A one-dimensional mixture of three Bose gases and two Fermi gases with contact repulsion

Spinless particles fill an infinite line, with ħ = 1, total density 1 and pair potentials λc δ(x − x′). We bound the ground-state energy per particle, E, at λ = 0.05, 0.1, 0.5 and 10.

Species | Density | Mass | c with A | c with B | c with C | c with D | c with E
A (boson) | 0.4 | 1 | 3 | 3 | 3 | 1 | 2
B (boson) | 0.1 | 1 | 3 | 5 | 2 | 1 | 1
C (boson) | 0.3 | 1 | 3 | 2 | 8 | 1 | 5
D (fermion) | 0.1 | 1 | 1 | 1 | 1 | – | 2
E (fermion) | 0.1 | 1 | 2 | 1 | 5 | 2 | –

Bounds on E and e(γ) are rounded outwards (lower ones down, upper ones up). Gaps come from the printed numbers.

A Lieb–Liniger gas of density n, inverse mass μ and coupling g has the energy density μn³e(γ)/2, with γ = g/(μn). Here e rises from γ at weak coupling to π²/3, and is enclosed from its integral equation, at the unrounded γ. The lowest state of any symmetry is bosonic, so this is a lower bound for any set of species that share μ and g. Split H into such pieces, where the μ's of those that hold a species add to at most its 1/mass, and the g's of those that hold a pair to at most its λc. The pieces' energies add to a lower bound. Like fermions never meet, so their coupling counts as ∞.

λ | Piece | n | μ | g | γ | e(γ) ≥ | Energy
0.05 | ABCDE | 1 | 0.21 | 0.05 | 0.238 | 0.19244 | 0.02021
0.05 | ABC | 0.8 | 0.23 | 0.05 | 0.272 | 0.21637 | 0.01274
0.05 | ACE | 0.8 | 0.2 | 0.05 | 0.313 | 0.24464 | 0.01253
0.05 | CE | 0.4 | 0.24 | 0.15 | 1.56 | 0.88747 | 0.00682
0.05 | DE | 0.2 | 0.058 | 0.05 | 4.31 | 1.6460 | 0.00038
0.05 | B | 0.1 | 0.56 | 0.15 | 2.68 | 1.2640 | 0.00035
0.05 | C | 0.3 | 0.12 | 0.1 | 2.78 | 1.2920 | 0.00209
0.05 | D | 0.1 | 0.732 | ∞ | ∞ | 3.2898 | 0.00120
0.05 | E | 0.1 | 0.292 | ∞ | ∞ | 3.2898 | 0.00048
So E ≥ 0.0568. Unused coupling: AB 0.05.
0.1 | ABCDE | 1 | 0.26 | 0.1 | 0.385 | 0.2928 | 0.03806
0.1 | ABC | 0.8 | 0.21 | 0.1 | 0.595 | 0.4230 | 0.02274
0.1 | ACE | 0.8 | 0.21 | 0.1 | 0.595 | 0.4230 | 0.02274
0.1 | CE | 0.4 | 0.23 | 0.3 | 3.26 | 1.418 | 0.01044
0.1 | DE | 0.2 | 0.12 | 0.1 | 4.17 | 1.618 | 0.00078
0.1 | B | 0.1 | 0.53 | 0.3 | 5.66 | 1.870 | 0.00050
0.1 | C | 0.3 | 0.09 | 0.2 | 7.41 | 2.086 | 0.00253
0.1 | D | 0.1 | 0.62 | ∞ | ∞ | 3.289 | 0.00102
0.1 | E | 0.1 | 0.18 | ∞ | ∞ | 3.289 | 0.00030
So E ≥ 0.0991. Unused coupling: AB 0.1.
0.5 | ABCDE | 1 | 0.4 | 0.5 | 1.25 | 0.7557 | 0.1511
0.5 | ABC | 0.8 | 0.29 | 0.5 | 2.16 | 1.102 | 0.0818
0.5 | ACE | 0.8 | 0.29 | 0.5 | 2.16 | 1.102 | 0.0818
0.5 | CE | 0.4 | 0.02 | 1.5 | 188 | 3.220 | 0.0021
0.5 | DE | 0.2 | 0.288 | 0.5 | 8.68 | 2.207 | 0.0025
0.5 | B | 0.1 | 0.31 | 1.5 | 48.4 | 3.034 | 0.0005
0.5 | D | 0.1 | 0.312 | ∞ | ∞ | 3.289 | 0.0005
0.5 | E | 0.1 | 0.002 | ∞ | ∞ | 3.289 | 3×10⁻⁶
So E ≥ 0.320. Unused coupling: AB 0.5, CC 1.
10 | ABCDE | 1 | 0.95 | 10 | 10.5 | 2.346 | 1.1144
10 | ABC | 0.8 | 0.034 | 10 | 368 | 3.254 | 0.0283
10 | ACE | 0.8 | 0.0147 | 10 | 850 | 3.274 | 0.0123
10 | DE | 0.2 | 0.0336 | 10 | 1490 | 3.281 | 0.0004
10 | B | 0.1 | 0.016 | 30 | 18800 | 3.288 | 0.00003
10 | C | 0.3 | 0.0013 | 50 | 128000 | 3.288 | 0.0001
10 | D | 0.1 | 0.0164 | ∞ | ∞ | 3.289 | 0.00003
10 | E | 0.1 | 0.0017 | ∞ | ∞ | 3.289 | 3×10⁻⁶
So E ≥ 1.155. Unused coupling: AB 10, CE 30.

From above, a group of species shares one Lieb–Liniger wavefunction, with μ averaged over its particles and g over its pairs. Groups that overlap are independent, and add the mean field λc n n′ for each two of their species. Separate domains divide the line; n is then the density inside one, and its energy is weighted by its share.

λ | Group | Domain (share) | n | μ | g | γ | e(γ) ≤ | Energy
0.05 | AB | 1 (1) | 0.5 | 1 | 0.154 | 0.308 | 0.2416 | 0.01510
0.05 | C | 1 (1) | 0.3 | 1 | 0.4 | 1.33 | 0.7925 | 0.01070
0.05 | D | 1 (1) | 0.1 | 1 | ∞ | ∞ | 3.290 | 0.00165
0.05 | E | 1 (1) | 0.1 | 1 | ∞ | ∞ | 3.290 | 0.00165
Mean field adds 0.03800, so E ≤ 0.0671.
0.1 | AB | 1 (1) | 0.5 | 1 | 0.308 | 0.616 | 0.4351 | 0.02719
0.1 | C | 1 (1) | 0.3 | 1 | 0.8 | 2.67 | 1.261 | 0.01702
0.1 | D | 1 (1) | 0.1 | 1 | ∞ | ∞ | 3.290 | 0.00165
0.1 | E | 1 (1) | 0.1 | 1 | ∞ | ∞ | 3.290 | 0.00165
Mean field adds 0.07600, so E ≤ 0.1236.
0.5 | A | 1 (0.49) | 40/49 | 1 | 1.5 | 1.84 | 0.9926 | 0.1323
0.5 | E | 1 (0.49) | 10/49 | 1 | ∞ | ∞ | 3.290 | 0.0069
0.5 | B | 2 (0.51) | 10/51 | 1 | 2.5 | 12.8 | 2.474 | 0.0048
0.5 | C | 2 (0.51) | 10/17 | 1 | 4 | 6.80 | 2.020 | 0.1048
0.5 | D | 2 (0.51) | 10/51 | 1 | ∞ | ∞ | 3.290 | 0.0063
Mean field adds 0.1797, so E ≤ 0.435.
10 | ABC | 1 (0.79) | 80/79 | 1 | 1165/32 | 36.0 | 2.9535 | 1.2115
10 | DE | 2 (0.21) | 20/21 | 1 | ∞ | ∞ | 3.2899 | 0.2984
So E ≤ 1.510.

Method | λ = 0.05 | λ = 0.1 | λ = 0.5 | λ = 10
E ≥, pieces of one species (0.05 s per λ) | 0.0237 | 0.0375 | 0.087 | 0.148
E ≥, pieces of up to two species (0.2 s) | 0.0437 | 0.0733 | 0.204 | 0.534
E ≥, pieces of up to three species (0.3 s) | 0.0528 | 0.0908 | 0.274 | 0.782
E ≥, pieces of up to four species (0.4 s) | 0.0565 | 0.0986 | 0.317 | 1.017
E ≥, pieces of up to five species (0.5 s) | 0.0568 | 0.0991 | 0.320 | 1.155
E ≤, all independent | 0.0678 | 0.1256 | 0.528 | 8.949
E ≤, one group | 1.6450 | 1.6450 | 1.645 | 1.645
E ≤, all apart | 0.1811 | 0.2767 | 0.692 | 1.529
E ≤, best grouping | 0.0671 | 0.1236 | 0.435 | 1.510
best gap/upper bound | 15% | 20% | 26% | 24%